Dicke model of 20 + 1 qubits with a diamagnetic term

Qubits with Pauli matrices X, Y, Z form groups of N = 20 and 1, and Σₛ sums over group s. They couple to an untruncated mode through q = a + a† and yₛ = ΣₛXᵢ/√Nₛ. In units of a's quantum,
H = a†a + 0.125Σ₁Zᵢ + 0.75Σ₂Zᵢ + 0.25q² + 0.5qy₁ + 0.5qy₂.
Enclose the ground energy E over all spin sectors, and ⟨q²⟩.

Bounds are rounded outwards (lower ones down, upper ones up), and product states' energies are rounded up. Gaps come from the printed numbers.

With |A|² = A†A, a†a = |a − a†|²/4 + q²/4 − 1/2, so the commuting coordinates x = (q, y₁, y₂) have the potential xᵀKx/4, with K = [2, 1, 1; 1, 0, 0; 1, 0, 0]. The qubits' splittings are Δ = 0.25, 1.5. If each group were an oscillator (Holstein–Primakoff), the squared frequencies would be the eigenvalues of diag(1, 0.25, 1.5)(K + diag(0, 0.25, 1.5)), so z³ − 4.3125z² + 3.015625z + 0.375 = 0 and z ≈ −0.107, 1.03, 3.39. A negative root means that ⟨X⟩ = 0 is unstable at large N, so there is no estimate. A product state with ⟨X⟩ = 0.911, 0.854, and each mode in its best Gaussian state, gives E ≤ −4.2499. Ritz's method on 992 permutation-symmetric states about it gives E ≤ −4.2797, a gain of C ≈ 0.0298.

From below, subtract |A|²/4 for one operator A on each mode and each qubit, as if the ground state were a Gaussian in x.
For a: A = (a − a†) + 1.391q + 0.744y₁ + 0.454y₂. Its commutator leaves (1.391 − 1)/2 = 0.1955.
For a qubit of group 1: A = −icY + 0.777(X − y₁/√20) + (0.114q + 0.091y₁ − 0.062y₂)/√20. Its own X has the weight 0.777 + (0.091 − 0.777)/20 = 0.7427, so c = 0.25/0.7427 ≈ 0.33661 makes the commutator supply 0.125Z. In the sum over the group, Σ(X − y/√N)² = N − y² and its cross terms cancel, so the group costs 20(c² + 0.777²)/4 ≤ 3.5852.
For the single qubit: A = −icY + 0.227q − 0.201y₁ + 1.651y₂, with c = 1.5/1.651. Adding 1.714²(y₂² − 1)/4 = 0 makes its cost (c² + 1.714²)/4 ≤ 0.9409.
Let W's rows be the linear forms in x that end each A. What is left of K is
K + diag(0, 0.777², 1.714²) − WᵀW = [0.000594, 0.000349, 0.000777; 0.000349, 0.001511, −0.000283; 0.000777, −0.000283, 0.002035].
That is positive semidefinite, with the nonzero pivots 5.9e-4, 0.0013, 6.0e-4, so E ≥ 0.1955 − 3.5852 − 0.9409 = −4.3306.

With more digits, and with parts of W left out:
restriction | lower bound | gap/C | time
no x in the mode's A (adiabatic) | −4.958 | 23 | 20 ms
W diagonal | −5.515 | 41 | 20 ms
no q in the qubits' A | −4.344 | 2.2 | 20 ms
no y in the mode's A | −4.917 | 21 | 20 ms
no restriction | −4.3259 | 1.6 | 20 ms

Re-optimized squares give H + 0.05q² ≥ −4.0285 and H − 0.05q² ≥ −4.7004. Subtracting E ≤ −4.2797 and dividing shows 5.024 ≤ ⟨q²⟩ ≤ 8.414 in the ground state, where a's vacuum has 1.

With one thing changed, and C taken afresh in each row:
change | product state's ⟨X⟩ | its energy | oscillator estimate | E | gap/C
mode–qubit couplings × 0.25 | 0, 0 | −3.0428932 | −3.0537331 | [−3.0537040, −3.0536972] | 6.3e-4
× 0.5 | 0, 0 | −3.04289 | −3.09349 | [−3.09259, −3.09237] | 0.0044
× 0.75 | 0.662, 0.55 | −3.159 | unstable | [−3.275, −3.244] | 0.36
× 1.5 | 0.983, 0.971 | −8.5328 | unstable | [−8.5715, −8.5411] | 3.7
× 2 | 0.995, 0.991 | −14.9439 | unstable | [−14.9671, −14.9471] | 6.3
each N × 4 | 0.911, 0.854 | −17.620 | unstable | [−17.695, −17.649] | 1.6
each N × 20 | 0.911, 0.854 | −88.933 | unstable | [−89.006, −88.960] | 1.7